From DQG towards DQG+T1+T2, one inequality at a time: ClO₂⁺, (6e, 6o)

The model geometry is C2v, with these bond lengths in Å: each Cl–O 1.43. Angle: O1–Cl–O2 121°. H is the Coulomb Hamiltonian of 6 electrons in the 6 natural orbitals of a ¹A₁ CASSCF/cc-pVDZ solution, with 13 inner orbitals (7 a₁, 2 b₁, 4 b₂) kept full. This finite model is defined by its integrals in double precision, and its lower bounds say nothing about the continuum.

Orbitals (C2v labels; main atomic weights):
1 (a₁): in-plane π*(Cl–O); O 2p 76%, Cl 3p 13%
2 (b₂): nonbonding; O 2p 93%
3 (a₂): nonbonding π; O 2p 98%
4 (b₁): π*(Cl–O); O 2p 68%, Cl 3p 30%
5 (a₁): σ*(Cl–O); O 2p 38%, Cl 3p 30%, non-valence 14%
6 (b₂): σ*(Cl–O); Cl 3p 52%, O 2p 27%, non-valence 12%

The determinant Φ with occupations |222000⟩ lies at −608.5274 hartree. E is H's lowest singlet eigenvalue, in millihartree (mEh) from there, and −E will be called the correlation energy. Starting from the DQG lower bound, how much does each short violated inequality of type T1 or T2 buy?

Energy bounds are rounded outwards (lower ones down, upper ones up). The gaps and percentages that follow come from the printed numbers.

⟨H⟩ is linear in the one- and two-electron density matrices (the moments), so its minimum under conditions that every state obeys is a lower bound, here certified in interval arithmetic. The minimizing moments are called the optimum. With annihilators a, occupations n = a†a and their total N, ⟨B†B⟩ ≥ 0 for any linear combination B of monomials aa (D), a†a† (Q) or a†a (G). For aaa (T1) or a†aa (T2), the three-electron terms cancel in ⟨B†B + BB†⟩ ≥ 0. The moments are spin-invariant, and obey the sum rules ⟨X(N − 6)⟩ = ⟨XS_z⟩ = 0 for X = 1 or a†a.

Full CI (52 ¹A₁ functions) gives a state Ψ with the leading weights |222000⟩ 0.887, |220200⟩ 0.063, |211110⟩ 0.018, |121101⟩ 0.011, |112011⟩ 0.0061, |202020⟩ 0.0057 and occupations 1.971, 1.956, 1.834, 0.168, 0.043, 0.027. Ψ proves E ≤ −167.742 and is numerically exact, so a lower bound's gap to that is its own slack. DQG gives E ≥ −174.91, a gap of 4.3% of the correlation energy, and DQG+T1+T2 gives E ≥ −168.465 (0.43%, in 0.4 s). Each step below finds a few monomials that expose a violation in the last optimum, imposes the condition on all their combinations (a small block of its matrix), and minimizes again. Progress is given as a share of the way from DQG to DQG+T1+T2. Moments are uncertified, and those of the DQG optimum include the occupations 1.968, 1.952, 1.818, 0.183, 0.048, 0.031.

Step 1. The optimum violates T1 on orbitals 2 [nonbonding], 3 [nonbonding π] and 5 [σ*(Cl–O)]. Take B₁ = a₅↓a₃↑a₂↑ and B₂ = a₅↑a₃↓a₂↑ (braces are anticommutators).
rounded mean of | Ψ | DQG
{B₁†, B₁} = n₂↑n₃↑n₅↓ + (1−n₂↑)(1−n₃↑)(1−n₅↓) = 1 − n₂↑ − n₃↑ − n₅↓ + n₂↑n₃↑ + n₂↑n₅↓ + n₃↑n₅↓ | 0.0097 | 0.0077
{B₂†, B₂} = n₂↑n₃↓n₅↑ + (1−n₂↑)(1−n₃↓)(1−n₅↑) | 0.0015 | −0.0005
{B₁†, B₂} = [n₂↑ + (1−n₂↑)]a†₃↑a†₅↓a₅↑a₃↓ = a†₃↑a†₅↓a₅↑a₃↓ | 0.0026 | 0.0051
The last column's −0.0005 for B₂ is already impossible, and the cross term makes it worse. For B = B₁ − 2B₂, ⟨B†B + BB†⟩ = 0.0077 − 4×0.0005 − 4×0.0051 = −0.0147, against 0.0053 in Ψ. Then E ≥ −174.87, up by 0.04, and 0.6% of the way.

Step 2. The optimum violates T1 on orbitals 2 [nonbonding], 4 [π*(Cl–O)] and 5 [σ*(Cl–O)]. Take B₁ = a₅↑a₄↑a₂↓ and B₂ = a₅↑a₄↓a₂↑.
rounded mean of | Ψ | after step 1
{B₁†, B₁} = n₂↓n₄↑n₅↑ + (1−n₂↓)(1−n₄↑)(1−n₅↑) = 1 − n₂↓ − n₄↑ − n₅↑ + n₂↓n₄↑ + n₂↓n₅↑ + n₄↑n₅↑ | 0.0097 | 0.0082
{B₂†, B₂} = n₂↑n₄↓n₅↑ + (1−n₂↑)(1−n₄↓)(1−n₅↑) | 0.0014 | −0.0001
{B₁†, B₂} = [n₅↑ + (1−n₅↑)]a†₂↓a†₄↑a₄↓a₂↑ = a†₂↓a†₄↑a₄↓a₂↑ | 0.0026 | 0.0047
The last column's −0.0001 for B₂ is already impossible, and the cross term makes it worse. For B = B₁ − 2B₂, ⟨B†B + BB†⟩ = 0.0082 − 4×0.0001 − 4×0.0047 = −0.0110, against 0.0049 in Ψ. Then E ≥ −174.84, up by 0.03, and 1.1% of the way.

Step 3. The optimum violates T1 on orbitals 1 [in-plane π*(Cl–O)], 3 [nonbonding π], 4 [π*(Cl–O)] and 6 [σ*(Cl–O)]. Take B₁ = a₆↑a₄↓a₄↑, B₂ = a₆↑a₃↓a₃↑ and B₃ = a₄↑a₃↓a₁↑.
rounded mean of | Ψ | after step 2
{B₁†, B₁} = n₄↑n₄↓n₆↑ + (1−n₄↑)(1−n₄↓)(1−n₆↑) = 1 − n₄↑ − n₄↓ − n₆↑ + n₄↑n₄↓ + n₄↑n₆↑ + n₄↓n₆↑ | 0.8974 | 0.8920
{B₂†, B₂} = n₃↑n₃↓n₆↑ + (1−n₃↑)(1−n₃↓)(1−n₆↑) | 0.0721 | 0.0827
{B₃†, B₃} = n₁↑n₃↓n₄↑ + (1−n₁↑)(1−n₃↓)(1−n₄↑) | 0.0159 | 0.0139
{B₁†, B₂} = [n₆↑ + (1−n₆↑)]a†₄↑a†₄↓a₃↓a₃↑ = a†₄↑a†₄↓a₃↓a₃↑ | −0.2450 | −0.2645
{B₁†, B₃} = [n₄↑ + (1−n₄↑)]a†₄↓a†₆↑a₃↓a₁↑ = a†₄↓a†₆↑a₃↓a₁↑ | 0.0608 | 0.0633
{B₂†, B₃} = [n₃↓ + (1−n₃↓)]a†₃↑a†₆↑a₄↑a₁↑ = a†₃↑a†₆↑a₄↑a₁↑ | −0.0236 | −0.0275
For B = B₁ + 4B₂ + 3B₃, the last column gives ⟨B†B + BB†⟩ = 0.8920 + 16×0.0827 + 9×0.0139 − 8×0.2645 + 6×0.0633 − 24×0.0275 = −0.0559, against 0.0325 in Ψ. Then E ≥ −174.59, up by 0.25, and 5.0% of the way.

Step 4. The optimum violates T1 on orbitals 2 [nonbonding], 3 [nonbonding π], 4 [π*(Cl–O)] and 5 [σ*(Cl–O)]. Take B₁ = a₅↑a₄↑a₃↓ and B₂ = a₅↓a₅↑a₂↑.
rounded mean of | Ψ | after step 3
{B₁†, B₁} = n₃↓n₄↑n₅↑ + (1−n₃↓)(1−n₄↑)(1−n₅↑) = 1 − n₃↓ − n₄↑ − n₅↑ + n₃↓n₄↑ + n₃↓n₅↑ + n₄↑n₅↑ | 0.0108 | 0.0077
{B₂†, B₂} = n₂↑n₅↑n₅↓ + (1−n₂↑)(1−n₅↑)(1−n₅↓) | 0.0007 | −0.0003
{B₁†, B₂} = −[n₅↑ + (1−n₅↑)]a†₃↓a†₄↑a₅↓a₂↑ = −a†₃↓a†₄↑a₅↓a₂↑ | −0.0015 | −0.0033
The last column's −0.0003 for B₂ is already impossible, and the cross term makes it worse. For B = B₁ + 2B₂, ⟨B†B + BB†⟩ = 0.0077 − 4×0.0003 − 4×0.0033 = −0.0067, against 0.0076 in Ψ. Then E ≥ −174.56, up by 0.03, and 5.4% of the way.

Step 5. The optimum violates T1 on orbitals 1 [in-plane π*(Cl–O)], 2 [nonbonding] and 5, 6 [σ*(Cl–O)]. Take B₁ = a₆↑a₂↑a₁↓ and B₂ = a₅↑a₂↓a₂↑.
rounded mean of | Ψ | after step 4
{B₁†, B₁} = n₁↓n₂↑n₆↑ + (1−n₁↓)(1−n₂↑)(1−n₆↑) = 1 − n₁↓ − n₂↑ − n₆↑ + n₁↓n₂↑ + n₁↓n₆↑ + n₂↑n₆↑ | 0.0103 | 0.0110
{B₂†, B₂} = n₂↑n₂↓n₅↑ + (1−n₂↑)(1−n₂↓)(1−n₅↑) | 0.0007 | −0.0001
{B₁†, B₂} = −[n₂↑ + (1−n₂↑)]a†₁↓a†₆↑a₅↑a₂↓ = −a†₁↓a†₆↑a₅↑a₂↓ | 0.0010 | 0.0030
The last column's −0.0001 for B₂ is already impossible, and the cross term makes it worse. For B = B₁ − 3B₂, ⟨B†B + BB†⟩ = 0.0110 − 9×0.0001 − 6×0.0030 = −0.0079, against 0.0106 in Ψ. Then E ≥ −174.53, up by 0.03, and 5.9% of the way.

Step 6. The optimum violates T1 on orbitals 1 [in-plane π*(Cl–O)], 2 [nonbonding], 3 [nonbonding π], 4 [π*(Cl–O)] and 5 [σ*(Cl–O)]. Take B₁ = a₄↓a₄↑a₂↑, B₂ = a₅↑a₄↑a₃↓ and B₃ = a₅↑a₂↑a₁↓.
rounded mean of | Ψ | after step 5
{B₁†, B₁} = n₂↑n₄↑n₄↓ + (1−n₂↑)(1−n₄↑)(1−n₄↓) = 1 − n₂↑ − n₄↑ − n₄↓ + n₂↑n₄↑ + n₂↑n₄↓ + n₄↑n₄↓ | 0.0746 | 0.0866
{B₂†, B₂} = n₃↓n₄↑n₅↑ + (1−n₃↓)(1−n₄↑)(1−n₅↑) | 0.0108 | 0.0074
{B₃†, B₃} = n₁↓n₂↑n₅↑ + (1−n₁↓)(1−n₂↑)(1−n₅↑) | 0.0009 | 0.0006
{B₁†, B₂} = [n₄↑ + (1−n₄↑)]a†₂↑a†₄↓a₅↑a₃↓ = a†₂↑a†₄↓a₅↑a₃↓ | −0.0213 | −0.0248
{B₁†, B₃} = −[n₂↑ + (1−n₂↑)]a†₄↑a†₄↓a₅↑a₁↓ = −a†₄↑a†₄↓a₅↑a₁↓ | −0.0002 | −0.0014
{B₂†, B₃} = [n₅↑ + (1−n₅↑)]a†₃↓a†₄↑a₂↑a₁↓ = a†₃↓a†₄↑a₂↑a₁↓ | 0.0001 | 0.0029
For B = B₁ + 3B₂ − 3B₃, the last column gives ⟨B†B + BB†⟩ = 0.0866 + 9×0.0074 + 9×0.0006 − 6×0.0248 + 6×0.0014 − 18×0.0029 = −0.0340, against 0.0515 in Ψ. Then E ≥ −174.49, up by 0.04, and 6.5% of the way.

Step 7. The optimum violates T1 on orbitals 1 [in-plane π*(Cl–O)], 3 [nonbonding π] and 4 [π*(Cl–O)]. Take B₁ = a₄↑a₁↓a₁↑ and B₂ = a₄↑a₃↓a₃↑.
rounded mean of | Ψ | after step 6
{B₁†, B₁} = n₁↑n₁↓n₄↑ + (1−n₁↑)(1−n₁↓)(1−n₄↑) = 1 − n₁↑ − n₁↓ − n₄↑ + n₁↑n₁↓ + n₁↑n₄↑ + n₁↓n₄↑ | 0.0773 | 0.0841
{B₂†, B₂} = n₃↑n₃↓n₄↑ + (1−n₃↑)(1−n₃↓)(1−n₄↑) | 0.0012 | −0.0003
{B₁†, B₂} = [n₄↑ + (1−n₄↑)]a†₁↑a†₁↓a₃↓a₃↑ = a†₁↑a†₁↓a₃↓a₃↑ | 0.0071 | 0.0079
The last column's −0.0003 for B₂ is already impossible, and the cross term makes it worse. For B = B₁ − 7B₂, ⟨B†B + BB†⟩ = 0.0841 − 49×0.0003 − 14×0.0079 = −0.0412, against 0.0367 in Ψ. Then E ≥ −174.46, up by 0.03, and 7.0% of the way.

Step 8. The optimum violates T2 on orbitals 2 [nonbonding], 3 [nonbonding π], 4 [π*(Cl–O)] and 5, 6 [σ*(Cl–O)]. Take B₁ = a†₃↓a₄↑a₂↑, B₂ = a†₄↓a₅↑a₄↑ and B₃ = a†₆↓a₄↑a₃↑.
rounded mean of | Ψ | after step 7
{B₁†, B₁} = n₂↑(1−n₃↓)n₄↑ + (1−n₂↑)n₃↓(1−n₄↑) = n₃↓ − n₂↑n₃↓ + n₂↑n₄↑ − n₃↓n₄↑ | 0.0742 | 0.0868
{B₂†, B₂} = n₄↑(1−n₄↓)n₅↑ + (1−n₄↑)n₄↓(1−n₅↑) | 0.0110 | 0.0078
{B₃†, B₃} = n₃↑n₄↑(1−n₆↓) + (1−n₃↑)(1−n₄↑)n₆↓ | 0.0017 | 0.0006
{B₁†, B₂} = −[n₄↑ + (1−n₄↑)]a†₂↑a†₄↓a₅↑a₃↓ = −a†₂↑a†₄↓a₅↑a₃↓ | 0.0213 | 0.0247
{B₁†, B₃} = −[n₄↑ + (1−n₄↑)]a†₂↑a†₆↓a₃↓a₃↑ = −a†₂↑a†₆↓a₃↓a₃↑ | −0.0001 | −0.0019
{B₂†, B₃} = [n₄↑ + (1−n₄↑)]a†₅↑a†₆↓a₄↓a₃↑ = a†₅↑a†₆↓a₄↓a₃↑ | 0.0000 | −0.0027
For B = B₁ − 3B₂ − 3B₃, the last column gives ⟨B†B + BB†⟩ = 0.0868 + 9×0.0078 + 9×0.0006 − 6×0.0247 + 6×0.0019 − 18×0.0027 = −0.0230, against 0.0613 in Ψ. Then E ≥ −174.44, up by 0.02, and 7.3% of the way.

Some later steps, taken in the same way:
step | type | the block's lowest eigenvalue | E ≥ | of the way | gap over −E
10 | T1 | −0.0010 | −174.32 | 9.2% | 3.9%
15 | T2 | −0.00057 | −174.16 | 12% | 3.8%
20 | T1 | −0.00033 | −173.99 | 14% | 3.7%
30 | T1 | −0.00017 | −173.81 | 17% | 3.6%
40 | T2 | −0.00019 | −173.58 | 21% | 3.5%

At step 10, withdrawing the block of step 1, 2, 3, 4, 5, 6, 7 or 8 would cost 0.14, under 0.01, 0.20, under 0.01, 0.02, 0.02, 0.05 or 0.01 mEh. After step 40, the whole matrices still have an eigenvalue of −0.0014 in T1 and −0.0077 in T2.